Two-sided bounds on the ionization energies of AlAs

AlAs has a bond of 2.17 Å, with z pointing from Al to As. Ĥ is the Coulomb Hamiltonian of 8 electrons (38 more are frozen) in 8 orbitals: 10σ² 11σ² 5π⁴ of Hartree–Fock (RHF) in cc-pVTZ, and the 4 virtual combinations closest to the STO-3G space. Its rounded integrals define a finite-basis problem, not the continuum one. Energies are in eV, with totals counted from E(RHF) = −2476.069 Eh. The Fock levels are 10σ −19.72 (82% on As), 11σ −10.88 (66% on Al), 5π −7.75 (80% on As), 12σ 0.17 (52% on As), 6π 6.27 (80% on Al) and 13σ 14.06 (68% on Al). Percentages are uncertified weights of orbitals on atoms and, below, of vectors in excitations i → a of the RHF determinant (only the largest are listed).

ψ is the lowest of 492 ¹A₁ states (in C₂v). Bound the vertical ionization energies I₁ ≤ I₂ ≤ …, counted within each symmetry, to ²B₂ and ²A₁ states of AlAs⁺ in the same orbitals, with trial spaces of up to n + 1 holes and n particles (1h, 2h1p, …) and sharp floors under higher levels. Bounds are rounded outwards. Widths are taken from the printed bounds; other table entries, intermediate steps and diagnostics use unrounded values.

As exceptions, the intervals for I + ε and comparisons between bounds come from the printed numbers. In the tables, the Ritz value θ₁ is an upper bound, and so is rounded up.

A converged Temple bound fixes ψ's energy at −1.9392. Counted from there, Ritz values θ_j are upper bounds on I_j. Let W be the Gram matrix of their residuals, with W₁₁ = σ₁². Let β_m be level m + 1, rounded down after an untimed diagonalization and proved by a Cholesky factorization, so that I_(m+1) ≥ β_m. If θ_m < β_m, the eigenvalues of the m×m matrix θ_j δ_jk − W_jk/√((β_m − θ_j)(β_m − θ_k)) are lower bounds on I₁ to I_m (Lehmann; Temple for m = 1).

²B₂ has 588 states, beginning with 87% 5π hole, 88% 11σ 5π → 12σ, 85% 5π³ → 12σ² and 54% 11σ 5π → 12σ, and β₁ = 11.19, β₂ = 11.65 and β₃ = 13.15. The bare 5π hole has θ = 7.747 + 1.939, and 20% of its variance is from 2h1p terms; its largest part is 20% 11σ 5π² → 12σ 6π. At 4h3p, θ₁ = 7.626, θ₂ = 11.228, W₁₁ = 1.329, W₂₂ = 1.469 and |W₁₂| = 0.04041. Temple gives I₁ ≥ 7.626 − 1.329/(11.19 − 7.626) ≈ 7.25. For m = 2 the diagonal is 7.626 − 1.329/4.024 = 7.30 and 11.228 − 1.469/0.422 = 7.75, and the coupling 0.04041/√(4.024×0.422) = 0.0310, so I₁ ≥ 7.29 and I₂ ≥ 7.75.
space | size | ms | θ₁ | σ₁ | I₁ ≥ (m = 1) | I₁ ≥ (m = 2) | I₁ ≥ (m = 3) | I₂ without β₁
1h | 1 | 0.8 | 9.69 | 6.65 | −19.75 | – | – | –
2h1p | 17 | 2 | 9.03 | 5.41 | −4.53 | – | – | ≤ 12.35
3h2p | 103 | 3 | 7.76 | 2.46 | 5.99 | −93.18 | −39.04 | [6.21, 11.56]
4h3p | 294 | 8 | 7.63 | 1.15 | 7.25 | 7.29 | 4.41 | [7.75, 11.23]
5h4p | 485 | 21 | 7.596 | 0.455 | 7.538 | 7.544 | 7.558 | [11.138, 11.194]
6h5p | 571 | 29 | 7.5921 | 0.0540 | 7.5911 | 7.5912 | 7.5914 | [11.1893, 11.1921]
At 5h4p, m = 3 is 1.5 times as tight as Temple. At 3h2p, m = 2 is 57 times looser than Temple.

²A₁ has 616 states, beginning with 87% 5π² → 12σ, 84% 5π² → 12σ, 89% 11σ hole and 75% 11σ 5π² → 12σ², and β₁ = 9.41, β₂ = 11.13 and β₃ = 13.82. The bare 11σ hole has θ = 10.877 + 1.939, and 31% of its variance is from 2h1p terms; its largest part is 25% 11σ 5π² → 6π². At 4h3p, Temple gives I₁ ≥ 8.973 − 1.266²/(9.41 − 8.973) ≈ 5.30.
space | size | ms | θ₁ | σ₁ | I₁ ≥ (m = 1) | I₁ ≥ (m = 2) | I₁ ≥ (m = 3) | I₃ without β₂
1h | 2 | 1 | 12.82 | 5.92 | – | – | – | –
2h1p | 22 | 1 | 10.67 | 5.82 | – | – | −4.11 | [−0.07, 12.24]
3h2p | 112 | 2 | 9.40 | 3.56 | −939 | −0.78 | 6.53 | [9.55, 11.25]
4h3p | 308 | 7 | 8.98 | 1.27 | 5.30 | 8.23 | 8.64 | [10.58, 11.17]
5h4p | 504 | 21 | 8.930 | 0.276 | 8.771 | 8.895 | 8.914 | [11.070, 11.136]
6h5p | 594 | 31 | 8.9289 | 0.0530 | 8.9229 | 8.9275 | 8.9282 | [11.1292, 11.1332]
At 3h2p, m = 3 is 330 times as tight as Temple.

The best bounds, including those from β, compare with Koopmans' theorem (ε is the Fock level, as rounded) as follows, for the distinct tabulated levels enclosed to within 2 eV:
state | largest part | I | width/I | Koopmans' −ε | I + ε
1 ²B₂ | 87% 5π hole | [7.5914, 7.5921] | 0.0092% | 7.75 | [−0.1586, −0.1579]
1 ²A₁ | 87% 5π² → 12σ | [8.9282, 8.9289] | 0.0078% | – | –
3 ²A₁ | 89% 11σ hole | [11.13, 11.1332] | 0.029% | 10.88 | [0.2500, 0.2532]
2 ²B₂ | 88% 11σ 5π → 12σ | [11.19, 11.1921] | 0.019% | – | –